Bounds on the lowest ²T₂ and ⁴T₁ levels of three electrons on charges 3/2, 1, 1, 1 and 1 (centred tetrahedron, R = 2 bohr)

Three electrons move in the continuum around fixed point charges: X(2), X(3), X(4) and X(5) form a regular tetrahedron, at a distance R from X(1) at its centre, where R = 2. In atomic units Ĥ = h₁ + h₂ + h₃ + 1/r₁₂ + 1/r₁₃ + 1/r₂₃, with h = −∇²/2 − (3/2)/r_X(1) − 1/r_X(2) − 1/r_X(3) − 1/r_X(4) − 1/r_X(5). Energies omit the Coulomb energy among the centres, 4·(3/2)/2 + 6·1/3.266 ≈ 4.837. The point group is Td, with X(1) at (0, 0, 0) and X(2) at (1.15, 1.15, 1.15) and the others placed by symmetry. In each of the sectors ²T₂ (transforming like z) and ⁴T₁ (transforming like z(x² − y²)), the levels are E₀ ≤ E₁ ≤ …, with each multiplet counted once. Enclose E₀.

Bounds are rounded outwards (lower ones and ρ down, upper ones up). Percentage gaps come from the printed numbers.

The simplest bound unites the centres. With the hydrogen-like g_A = −∇²/2 − 5.5/r_A, h = (3/11)g_X(1) + (2/11)g_X(2) + (2/11)g_X(3) + (2/11)g_X(4) + (2/11)g_X(5), so dropping the repulsion and filling each g's shells gives at least −34.03125 for doublets (1s² 2s) and −22.6875 for quartets (1s 2s 2p). The states of h below −0.75 are counted by the eigenvalues above 1 of its Birman–Schwinger kernel. Expanding that in 1425 Sturmians, with a bound on the rest, shows that eigenvalue number 27 is at most 0.964, so there are only 26: 4×a₁ + 5×t₂ + 2×e + t₁. Gaussian orbitals |i⟩ approximate those, and 2×t₂ + 2×a₁ + e more allow for correlation. Bounds on their residuals prove h ≥ Σ eᵢ|i⟩⟨i| − 0.75(1 − P), where P projects on all 36. These are the main ones used below, with their radius about the centre of charge, their mean inverse distance from each kind of centre (which shows where they sit) and their e:

orbital | √⟨r²⟩ | ⟨1/r_X(1)⟩ | ⟨1/r_X(2)⟩ | e
1a₁ | 1.11 | 1.51 | 0.51 | −3.1257
1t₂ | 2.06 | 0.59 | 0.54 | −2.1079
2a₁ | 2.33 | 0.80 | 0.50 | −1.8620
2t₂ | 2.53 | 0.48 | 0.44 | −1.4529
1e | 2.8 | 0.42 | 0.37 | −1.3093
3t₂ | 3.7 | 0.39 | 0.31 | −1.1141

Without repulsion a configuration has its bare energy, the sum of its e. Bazley's projection restores part of the repulsion: by Cauchy–Schwarz, 1/r₁₂ is at least the operator that is (Q r₁₂ Q)⁻¹ on a set Q of orbital pairs and 0 elsewhere. One use of it is to split Ĥ into pairs, as half the sum of hᵢ + hⱼ + 2/rᵢⱼ. Each term is then above −4.349 (³T₂) as a triplet and −4.818 (¹A₁) as a singlet. That gives (3/4)(−4.349 − 4.818) ≥ −6.876 for doublets, which have on average 3/2 pairs of each kind, and (3/2)(−4.349) ≥ −6.524 for quartets, whose three pairs are all triplets. With the three projected repulsions kept together, a state with an electron outside P is only known to lie above the other two electrons' bound plus that electron's −0.75. That is a ceiling on the bounds, at −5.461 − 0.75 = −6.211 for doublets and −4.774 − 0.75 = −5.524 for quartets. With all pairs in Q, the sectors with the lowest bounds are:

sector | lowest configuration | bare | configurations | E₀ ≥
²T₂ | (1a₁)² 1t₂ | −3.1257 − 3.1257 − 2.1079 = −8.3593 | 2083 | −6.663
²A₁ | (1a₁)² 2a₁ | −3.1257 − 3.1257 − 1.8620 = −8.1134 | 792 | −6.433
²E | (1a₁)² 1e | −3.1257 − 3.1257 − 1.3093 = −7.5607 | 1301 | ceiling
²T₁ | 1a₁ (1t₂)² | −3.1257 − 2.1079 − 2.1079 = −7.3415 | 1797 | ceiling
⁴T₁ | 1a₁ (1t₂)² | −3.1257 − 2.1079 − 2.1079 = −7.3415 | 881 | −6.083
⁴T₂ | 1a₁ 1t₂ 2a₁ | −3.1257 − 2.1079 − 1.8620 = −7.0956 | 919 | −5.872
⁴A₁ | 1a₁ 1t₂ 2t₂ | −3.1257 − 2.1079 − 1.4529 = −6.6865 | 313 | −5.544
⁴E | 1a₁ 1t₂ 2t₂ | −3.1257 − 2.1079 − 1.4529 = −6.6865 | 576 | ceiling
⁴A₂ | (1t₂)³ | −2.1079 − 2.1079 − 2.1079 = −6.3237 | 275 | ceiling

The next bare energies in ²T₂ are (1a₁)² 2t₂ at −7.7043, (1a₁)² 3t₂ at −7.3655 and 1a₁ (1t₂)² at −7.3415. The next bare energies in ⁴T₁ are 1a₁ 1t₂ 2t₂ at −6.6865, 1a₁ 1t₂ 1e at −6.5429 and 1a₁ 1t₂ 3t₂ at −6.3477. With Q limited to pairs of the lowest orbitals (35 s in all), the ceiling and the first two levels' bounds are:

orbitals | ²T₂ ceiling | E₀ ≥ | E₁ ≥ | ⁴T₁ ceiling | E₀ ≥ | E₁ ≥
4 | −6.283 | −6.986 | −6.752 | −5.738 | −6.261 | −6.146
5 | −6.252 | −6.955 | −6.735 | −5.550 | −6.253 | −6.136
8 | −6.249 | −6.725 | −6.614 | −5.546 | −6.128 | −6.105
13 | −6.244 | −6.708 | −6.393 | −5.536 | −6.107 | −5.697
18 | −6.240 | −6.704 | −6.388 | −5.535 | −6.106 | −5.684
26 | −6.239 | −6.701 | ceiling | −5.534 | −6.102 | ceiling
30 | −6.225 | −6.679 | ceiling | −5.527 | −6.090 | ceiling
36 | −6.211 | −6.663 | ceiling | −5.524 | −6.083 | ceiling

For a normalized ψ of K symmetrized correlated Gaussians, λ = ⟨Ĥ⟩ is an upper bound and r = (Ĥ − λ)ψ is the residual. If λ < ρ ≤ E₁, then (Ĥ − E₀)(Ĥ − ρ) ≥ 0, which gives Temple's E₀ ≥ λ − ‖r‖²/(ρ − λ). Even with half its kinetic energy, h is certified to stay above −4.7. So with T the electrons' kinetic energy and any s > 0, Ĥ + c ≥ (T + s)/2 for c = 14.1 + s/2. Dividing the product by Ĥ + c discounts the residual's short wavelengths, and gives the weighted bound E₀ ≥ λ − μ(ρ + c)/(ρ − λ) for a certified μ ≥ 2⟨r|(T + s)⁻¹|r⟩. Both norms are rounded up far enough to cover the rounding of λ.

²T₂ has ρ = −6.211, s = 2 and c = 15.1:

K | λ | ‖r‖² | μ | Temple's bound | weighted bound | seconds
1 | −6.319 | 2.80 | 0.414 | −32.3 | −40.394 | 0.4
2 | −6.453 | 2.59 | 0.230 | −17.2 | −14.902 | 0.6
4 | −6.555 | 1.97 | 0.108 | −12.29 | −9.346 | 1.4
8 | −6.587 | 1.53 | 0.0506 | −10.66 | −7.784 | 3.7
16 | −6.608 | 1.10 | 0.0234 | −9.38 | −7.132 | 11
32 | −6.616 | 0.683 | 0.00798 | −8.31 | −6.792 | 40
64 | −6.6197 | 0.396 | 0.00254 | −7.589 | −6.6750 | 150

In the last row ρ − λ = 0.4087, so the weighted bound subtracts 0.00254·8.889/0.4087 ≤ 0.0553.

⁴T₁ has ρ = −5.524, s = 5 and c = 16.6:

K | λ | ‖r‖² | μ | Temple's bound | weighted bound | seconds
1 | −5.824 | 2.03 | 0.223 | −12.60 | −14.058 | 0.3
2 | −5.937 | 2.14 | 0.154 | −11.12 | −10.068 | 0.6
4 | −6.021 | 1.62 | 0.0615 | −9.29 | −7.392 | 1.5
8 | −6.053 | 1.12 | 0.0239 | −8.18 | −6.554 | 3.7
16 | −6.065 | 0.720 | 0.00843 | −7.40 | −6.238 | 11
32 | −6.0692 | 0.429 | 0.00260 | −6.857 | −6.1221 | 40
64 | −6.0704 | 0.235 | 0.000691 | −6.501 | −6.0845 | 160

In the last row ρ − λ = 0.5464, so the weighted bound subtracts 0.000691·11.076/0.5464 ≤ 0.0141.

Here are the lower bounds together. In brackets is each one's gap to the best upper bound, relative to the ionization energy (the ion's ground energy, from a separate trial function, less this level's upper bound: −5.425 + 6.619 = 1.194 for ²T₂) and the mean electron repulsion (1.182 for ⁴T₁).

method | ²T₂ | ⁴T₁
united centres | −34.032 (2296%) | −22.688 (1406%)
bare | −8.3593 (146%) | −7.3415 (108%)
pairs | −6.876 (21%) | −6.524 (38%)
Bazley, 36 orbitals | −6.663 (3.6%) | −6.083 (1.1%)
Temple | −7.589 (81%) | −6.501 (36%)
weighted | −6.6750 (4.6%) | −6.0845 (1.2%)
E₀ ∈ | [−6.663, −6.6197] | [−6.083, −6.0704]

⁴T₁ − ²T₂ is in [0.5367, 0.5926], and the first row whose bound on ⁴T₁ proves that order is "pairs". Adding at least 4.837 for the centres puts ²T₂ above −1.826, at least 0.299 above separated centres with one 1s electron on a charge 3/2, one 1s electron on a charge 1 and one 1s electron on another charge 1 (−9/8 − 1/2 − 1/2 = −2.125). Adding at least 4.837 for the centres puts ⁴T₁ above −1.246, at least 0.879 above separated centres with one 1s electron on a charge 3/2, one 1s electron on a charge 1 and one 1s electron on another charge 1. The lowest doublet is ²T₂, as the same methods give ²A₁ ≥ −6.433 and at least −6.211 in every other sector. The lowest quartet is ⁴T₁, as the same methods give ⁴T₂ ≥ −5.872, ⁴A₁ ≥ −5.544 and at least −5.524 in every other sector. The last trial functions have these means, which are not bounds (Σ runs over the electrons or their pairs, and equivalent centres are averaged):

state | kinetic energy | r₁₂ | Σ1/rᵢⱼ | Σ1/r_X(1) | Σ1/r_X(2)
²T₂ | 2.387 | 2.49 | 1.511 | 2.918 | 1.535
⁴T₁ | 2.592 | 2.89 | 1.182 | 2.390 | 1.565